Electron capture from He⁺ (n = 2) into V²²⁺ (n = 14)

An electron in ℝ³ has H = −½Δ − 23/r_A − 2/r_B in atomic units, with A and B fixed R apart. In ξ = (r_A+r_B)/R and η = (r_B−r_A)/R, the level 15tσ of VHe²⁴⁺ has axial angular momentum m = 0, no node in ξ and 14 nodes in η, and 16uσ has one more in η (the names are those of the united atom). How close do their energies E come for 20 ≤ R ≤ 30?

Bounds are rounded outwards (lower ones down, upper ones up). Percentages and the tables' bounds on the gap come from the printed numbers.

A's n = 14 parabolic state with n₁ = 0, n₂ = 13 has E ≈ −1.349 − 2/R − 546/(23R²) − 303.4/R³, and B's n = 2 state with n₂ = 1 has E ≈ −1/2 − 23/R − 69/(2R²) − 69/(2R³). To order 1/R these uncertified curves meet at 21/(333/392) = 24.7, and with all their terms at 24.7. Their combinations have 13 + 1 = 14 or 15 nodes in η.

With E = −2p²/R², 2r_Ar_B(H−E) is the sum of X = −∂(ξ²−1)∂ + p²(ξ²−1) − 25Rξ on ξ > 1 and Y = −∂(1−η²)∂ + p²(1−η²) − 21Rη on |η| < 1. Both levels use X's lowest eigenvalue α, with Y's 15th or 16th β. Those never coincide, so 15tσ and 16uσ can't cross. As α + β grows with p and vanishes at a level, the level is above a trial energy exactly when α + β > 0 there. On Laguerre and Legendre series, X and Y are diagonal plus a sum of squares. Dropping the squares beyond a cut gives exact floors under α and β, and zeroing the coefficients beyond it gives ceilings.
At R = 24.4 and p = 21.3, 15tσ has α ≤ −583.7 and β ≤ 582.3, so α + β ≤ −1.4, and 16uσ has α ≥ −583.8 and β ≥ 585.9, so α + β ≥ 2.1. In Y, 453.7(1−η²) − 512.4η crests at η = −0.56 with the value 598.4, 16.1 above 15tσ's β ≈ 582.3, so the electron has to tunnel from B to A.

At 24.4, cuts at N Laguerre and L Legendre terms give:
N | L | 15tσ | 16uσ | apart by at least | time
3 | 24 | [−4.61, −1.39] | [−4.49, −1.25] | overlap | 20 ms
3 | 27 | [−3.09, −1.50] | [−2.95, −1.36] | overlap | 20 ms
3 | 30 | [−2.30, −1.51] | [−1.95, −1.44] | overlap | 20 ms
4 | 33 | [−1.556, −1.524] | [−1.515, −1.496] | 0.009 | 30 ms
4 | 36 | [−1.5349, −1.5308] | [−1.5098, −1.5070] | 0.021 | 30 ms
4 | 39 | [−1.5319, −1.5316] | [−1.5079, −1.5076] | 0.0237 | 40 ms

From 20 to 30 the two trade places. The last column has each one's probability (uncertified) of being on B's side of the crest in Y's potential.
R | 15tσ | 16uσ | gap ≤ | on B
20 | [−1.75, −1.74] | [−1.58, −1.57] | 0.18 | 0.59, 0.20
22 | [−1.644, −1.643] | [−1.555, −1.554] | 0.090 | 0.79, 0.19
23.8 | [−1.555, −1.554] | [−1.523, −1.522] | 0.033 | 0.60, 0.36
24.4 | [−1.53169, −1.53168] | [−1.50771, −1.50770] | 0.0240 | 0.32, 0.64
25 | [−1.517, −1.516] | [−1.488, −1.487] | 0.030 | 0.08, 0.87
26 | [−1.502, −1.501] | [−1.448, −1.447] | 0.055 | 0.01, 0.95
30 | [−1.47, −1.46] | [−1.32, −1.31] | 0.16 | <0.01, 0.88

A table says nothing between its rows, but the product RE falls as R grows, by the virial theorem. So on a stretch [x, y] the gap is at least (y × 16uσ's floor at y − x × 15tσ's ceiling at x)/y. For instance,
on [27.4, 30], (27.4×1.48 − 30×1.32)/30 ≥ 0.0317;
on [26.1, 27.4], (26.1×1.499 − 27.4×1.396)/27.4 ≥ 0.0318;
on [25.37, 26.1], (25.37×1.51 − 26.1×1.445)/26.1 ≥ 0.0227;
on [24.47, 24.69], (24.47×1.529 − 24.69×1.499)/24.69 ≥ 0.0163;
on [24.26, 24.47], (24.26×1.5362 − 24.47×1.5056)/24.47 ≥ 0.0174;
on [24, 24.26], (24×1.5459 − 24.26×1.5117)/24.26 ≥ 0.0176;
on [20.9, 22.77], (20.9×1.7 − 22.77×1.542)/22.77 ≥ 0.0183;
on [20, 20.9], (20×1.74 − 20.9×1.58)/20.9 ≥ 0.0850.
12 stretches prove a gap of at least 0.0150, 23 stretches (0.6 s) prove 0.0220, and 46 stretches (2.0 s) prove 0.0235. So the least gap is in [0.0235, 0.0240], which fixes it to 2.1%; its top end is 4.8% of He⁺'s n = 2 binding energy.

The slopes of the two series differ by 21/R² + 21.5/R³ − 807/R⁴ = 0.0345 at R = 24.4. With that, Landau–Zener theory (no bound) gives even odds of capture in one passage at the radial speed π(0.0240)²/(2 ln 2 × 0.0345) = 0.038.